Two-electron density-matrix bounds for LiSiH₂, (5e, 8o)

The model geometry is planar C2v, with these bond lengths in Å: Li–Si 2.38; each Si–H 1.51. Angle: H1–Si–H2 102°. H is the Coulomb Hamiltonian of 5 electrons in the 8 natural orbitals of a ²B₁ CASSCF/cc-pVDZ solution, with 7 inner orbitals (5 a₁, 1 b₁, 1 b₂) kept full. This finite model is defined by its integrals in double precision, and its lower bounds say nothing about the continuum.

Orbitals (C2v labels; main atomic weights; outer means beyond the valence shells):
1 (a₁): σ(Si–H); H 1s 50%, Si 3p 33%
2 (b₂): σ(Si–H); H 1s 58%, Si 3p 41%
3 (b₁): Si 3pπ
4 (a₁): σ*(Si–H); H 1s 48%, Si 3p 26%
5 (b₂): σ*(Si–H); Si 3p 54%, H 1s 37%
6 (a₁), 7 (b₂): outer
8 (b₁): outer Si d

The determinant Φ with occupations |22100000⟩ and unpaired spins up lies at −297.4966 hartree. E is H's lowest doublet eigenvalue, in millihartree (mEh) from there, and −E will be called the correlation energy. How closely does each positivity condition bound E, and what does it forbid?

Energy bounds are rounded outwards (lower ones down, upper ones up). The gaps and percentages that follow come from the printed numbers, and are rounded down where marked ≥.

⟨H⟩ is linear in the one- and two-electron density matrices (the moments), so its minimum under conditions that every state obeys is a lower bound, here certified in interval arithmetic. The minimizing moments are called the optimum. With annihilators a, occupations n = a†a and their total N, ⟨B†B⟩ ≥ 0 for any linear combination B of monomials aa (D), a†a† (Q) or a†a (G). For aaa (T1) or a†aa (T2), the three-electron terms cancel in ⟨B†B + BB†⟩ ≥ 0. With S_z = S = 1/2, the sum rules are ⟨X(N↑ − 3)⟩ = ⟨X(N↓ − 2)⟩ = ⟨XS₊⟩ = 0 for X = 1 or a†a. They fix 3 ↑↑, 6 ↑↓ and 1 ↓↓ electron pairs, and 10, 30 and 15 hole pairs. The 840 distinct moments fill blocks of these sizes.
operators | A₁ | A₂ | B₁ | B₂
D, Q, ΔS_z = 0 | 22 | 12 | 12 | 18
D, Q, ΔS_z = ±1 | 7 | 6 | 6 | 9
G, ΔS_z = 0 | 44 | 24 | 24 | 36
G, ΔS_z = ±1 | 22 | 12 | 12 | 18
T1, ΔS_z = ±1/2 | 60 | 54 | 50 | 60
T1, ΔS_z = ±3/2 | 13 | 18 | 12 | 13
T2, ΔS_z = ±1/2 | 204 | 162 | 166 | 204
T2, ΔS_z = ±3/2 | 60 | 54 | 50 | 60

H couples Φ by V = 115 mEh to a function with occupations |11111000⟩ that lies Δ = 1564 above it, so those two alone reach about Δ/2 − √(V² + Δ²/4) = −8.4. Full CI (252 ²B₁ functions) gives a state Ψ with the leading weights |22100000⟩ 0.966, |11111000⟩ 0.0078, |20120000⟩ 0.0038, |20102000⟩ 0.0035, |02120000⟩ 0.0033, |11100110⟩ 0.0024 and occupations 1.969, 1.968, 0.998, 0.026, 0.020, 0.008, 0.008, 0.005. Ψ proves E ≤ −46.8919 and is numerically exact, so a lower bound's gap to that is its own slack. Among cheaper upper bounds, CISD (58 functions) gives −46.01, CISDT (154 functions) gives −46.23 and CISDTQ (233 functions) gives −46.8906, with excitations counted by orbital occupations.

In the ladder, Pauli caps each spin orbital at one electron. An eigenvalue is the least value of a condition's mean square over B with coefficients of norm 1, and the last column has those below −10⁻⁵ of the next two conditions, at each optimum.
conditions | E ≥ | gap | gap over −E | seconds | eigenvalues
D | −1285 | 1238.1081 | 2640% | 0.7 | Q −1.5, G −3.8
D+Pauli | −737 | 690.1081 | 1472% | 0.4 | Q −0.99, G −2.0
DQ | −109.4 | 62.5081 | 133% | 0.5 | G −0.19, T1 −0.063
DG | −51.30 | 4.4081 | 9.4% | 0.7 | Q −0.011, T1 −0.012
DQG | −50.21 | 3.3181 | 7.1% | 0.6 | T1 −0.0034, T2 −0.0064
DQG+T1 | −48.892 | 2.0001 | 4.3% | 1.6 | T2 −0.0028
DQG+T2 | −46.9334 | 0.0415 | 0.089% | 8.6 | T1 −0.00003
DQG+T1+T2 | −46.9319 | 0.0400 | 0.085% | 8.3 | –

D alone lets orbital 2 [σ(Si–H)] hold 2.40 electrons, and Pauli closes 44% of the D gap.

The D+Pauli optimum violates Q, for example on orbitals 1, 2 [σ(Si–H)]. Take B₁ = a†₂↑a†₂↓ and B₂ = a†₁↑a†₁↓.
rounded mean of | Ψ | D+Pauli
B₁†B₁ = (1−n₂↑)(1−n₂↓) = 1 − n₂↑ − n₂↓ + n₂↑n₂↓ | 0.009 | 0.468
B₂†B₂ = (1−n₁↑)(1−n₁↓) = 1 − n₁↑ − n₁↓ + n₁↑n₁↓ | 0.008 | 0.453
B₁†B₂ = a₂↓a₂↑a†₁↑a†₁↓ = a†₁↑a†₁↓a₂↓a₂↑ | 0.007 | −1.370
In the last column the cross term's size exceeds the Cauchy–Schwarz limit √(0.468×0.453) = 0.460. For B = B₁ + B₂, ⟨B†B⟩ = 0.468 + 0.453 − 2×1.370 = −1.819, against 0.031 in Ψ. In all, Q closes 91% of the D+Pauli gap. Imposing this 2×2 block alone gives E ≥ −558, or 29% of the gain from Q. All of Q on these 2 orbitals gives E ≥ −344, or 63% of that gain.

The DQ optimum violates G, for example on orbitals 1, 2 [σ(Si–H)]. For B = a†₂↑a₁↓, B†B = n₁↓(1−n₂↑) = n₁↓ − n₁↓n₂↑ has the mean 0.010 in Ψ, but −0.016 in that optimum. In all, G closes 95% of the DQ gap. Imposing this inequality alone gives E ≥ −108.7, or 1.2% of the gain from G. All of G on these 2 orbitals gives E ≥ −104.7, or 7.9% of that gain.

The DG optimum violates Q, for example on orbitals 1, 2 [σ(Si–H)] and 4, 5 [σ*(Si–H)]. Take B₁ = a†₅↑a†₅↓, B₂ = a†₄↑a†₄↓, B₃ = a†₂↑a†₂↓ and B₄ = a†₁↑a†₁↓.
rounded mean of | Ψ | DG
B₁†B₁ = (1−n₅↑)(1−n₅↓) = 1 − n₅↑ − n₅↓ + n₅↑n₅↓ | 0.9851 | 0.9842
B₂†B₂ = (1−n₄↑)(1−n₄↓) = 1 − n₄↑ − n₄↓ + n₄↑n₄↓ | 0.9816 | 0.9834
B₃†B₃ = (1−n₂↑)(1−n₂↓) = 1 − n₂↑ − n₂↓ + n₂↑n₂↓ | 0.0091 | 0.0099
B₄†B₄ = (1−n₁↑)(1−n₁↓) = 1 − n₁↑ − n₁↓ + n₁↑n₁↓ | 0.0077 | 0.0082
B₁†B₂ = a₅↓a₅↑a†₄↑a†₄↓ = a†₄↑a†₄↓a₅↓a₅↑ | 0.0057 | 0.0058
B₁†B₃ = a₅↓a₅↑a†₂↑a†₂↓ = a†₂↑a†₂↓a₅↓a₅↑ | −0.0594 | −0.0639
B₁†B₄ = a₅↓a₅↑a†₁↑a†₁↓ = a†₁↑a†₁↓a₅↓a₅↑ | −0.0347 | −0.0296
B₂†B₃ = a₄↓a₄↑a†₂↑a†₂↓ = a†₂↑a†₂↓a₄↓a₄↑ | −0.0616 | −0.0660
B₂†B₄ = a₄↓a₄↑a†₁↑a†₁↓ = a†₁↑a†₁↓a₄↓a₄↑ | −0.0572 | −0.0649
B₃†B₄ = a₂↓a₂↑a†₁↑a†₁↓ = a†₁↑a†₁↓a₂↓a₂↑ | 0.0073 | 0.0009
For B = B₁ + B₂ + 8B₃ + 7B₄, the last column gives ⟨B†B⟩ = 0.9842 + 0.9834 + 64×0.0099 + 49×0.0082 + 2×0.0058 − 16×0.0639 − 14×0.0296 − 16×0.0660 − 14×0.0649 + 112×0.0009 = −0.2860, against 0.5328 in Ψ. In all, Q closes 25% of the DG gap. Imposing this 4×4 block alone gives E ≥ −51.28, or 1.8% of the gain from Q. All of Q on these 4 orbitals gives E ≥ −51.26, or 3.7% of that gain.

The DQG optimum violates T1, for example on orbitals 1 [σ(Si–H)], 3 [Si 3pπ], 4, 5 [σ*(Si–H)] and 8 [outer Si d]. Take B₁ = a₅↑a₄↑a₁↑ and B₂ = a₈↑a₅↑a₃↑ (braces are anticommutators).
rounded mean of | Ψ | DQG
{B₁†, B₁} = n₁↑n₄↑n₅↑ + (1−n₁↑)(1−n₄↑)(1−n₅↑) = 1 − n₁↑ − n₄↑ − n₅↑ + n₁↑n₄↑ + n₁↑n₅↑ + n₄↑n₅↑ | 0.0054 | 0.0053
{B₂†, B₂} = n₃↑n₅↑n₈↑ + (1−n₃↑)(1−n₅↑)(1−n₈↑) | 0.0013 | −0.0001
{B₁†, B₂} = −[n₅↑ + (1−n₅↑)]a†₁↑a†₄↑a₈↑a₃↑ = −a†₁↑a†₄↑a₈↑a₃↑ | 0.0011 | 0.0015
The last column's −0.0001 for B₂ is already impossible, and the cross term makes it worse. For B = B₁ − 3B₂, ⟨B†B + BB†⟩ = 0.0053 − 9×0.0001 − 6×0.0015 = −0.0046, against 0.0105 in Ψ. In all, T1 closes 40% of the DQG gap. Imposing this 2×2 block alone gains next to nothing. All of T1 on these 5 orbitals gives E ≥ −50.17, or 3.0% of the gain from T1.

The DQG optimum violates T2, for example on orbitals 1 [σ(Si–H)], 3 [Si 3pπ], 4 [σ*(Si–H)] and 8 [outer Si d]. Take B₁ = a†₁↓a₈↑a₄↑ and B₂ = a†₈↓a₈↑a₃↑.
rounded mean of | Ψ | DQG
{B₁†, B₁} = (1−n₁↓)n₄↑n₈↑ + n₁↓(1−n₄↑)(1−n₈↑) = n₁↓ − n₁↓n₄↑ − n₁↓n₈↑ + n₄↑n₈↑ | 0.9756 | 0.9809
{B₂†, B₂} = n₃↑n₈↑(1−n₈↓) + (1−n₃↑)(1−n₈↑)n₈↓ | 0.0009 | 0.0000
{B₁†, B₂} = [n₈↑ + (1−n₈↑)]a†₄↑a†₈↓a₃↑a₁↓ = a†₄↑a†₈↓a₃↑a₁↓ | 0.0196 | 0.0254
In the last column B₂ has a mean square of about zero, which by Cauchy–Schwarz leaves no room for such a cross term. For B = B₁ − 24B₂, ⟨B†B + BB†⟩ = 0.9809 + 576×0.0000 − 48×0.0254 = −0.2383, against 0.5532 in Ψ. In all, T2 closes 99% of the DQG gap. Imposing this 2×2 block alone gives E ≥ −50.18, or 0.9% of the gain from T2. All of T2 on these 4 orbitals gives E ≥ −49.92, or 8.9% of that gain.

The DQG+T1 optimum violates T2, for example on orbitals 4 [σ*(Si–H)] and 8 [outer Si d]. For B = a†₈↓a₈↑a₄↑, {B†, B} = n₄↑n₈↑(1−n₈↓) + (1−n₄↑)(1−n₈↑)n₈↓ = n₈↓ + n₄↑n₈↑ − n₄↑n₈↓ − n₈↑n₈↓ has the mean 0.0002 in Ψ, but −0.0003 in that optimum. In all, T2 closes 98% of the DQG+T1 gap. Imposing this inequality alone gains next to nothing. All of T2 on these 2 orbitals gains next to nothing.

The optima's moments, here and above, are uncertified. In this selection, n with no arrow counts both spins, and S is an orbital's spin.
rounded mean of | Ψ | DQG+T1+T2 | DQG+T1 | DQG | DQ
n₁ | 1.969 | 1.969 | 1.968 | 1.967 | 1.948
n₂ | 1.968 | 1.967 | 1.965 | 1.964 | 1.932
n₃ | 0.998 | 0.997 | 0.996 | 0.996 | 0.956
n₄ | 0.026 | 0.026 | 0.026 | 0.026 | 0.043
n₅ | 0.020 | 0.020 | 0.021 | 0.022 | 0.028
n₆ | 0.008 | 0.008 | 0.010 | 0.010 | 0.031
n₇ | 0.008 | 0.008 | 0.008 | 0.008 | 0.035
n₈ | 0.005 | 0.005 | 0.006 | 0.007 | 0.027
a†₄↑a†₄↓a₂↓a₂↑ | −0.062 | −0.062 | −0.062 | −0.064 | −0.101
a†₅↑a†₅↓a₂↓a₂↑ | −0.059 | −0.060 | −0.063 | −0.064 | −0.094
a†₄↑a†₄↓a₁↓a₁↑ | −0.057 | −0.057 | −0.062 | −0.064 | −0.085
S₁·S₂ | −0.008 | −0.009 | −0.006 | −0.004 | 0.001
S₄·S₅ | −0.006 | −0.006 | −0.005 | −0.004 | −0.008

So −46.9319 ≤ E ≤ −46.8919. CISD provably holds at least 46.01/50.21 ≥ 91.6% of the correlation energy by DQG, and 46.01/46.9319 ≥ 98.0% by DQG+T1+T2.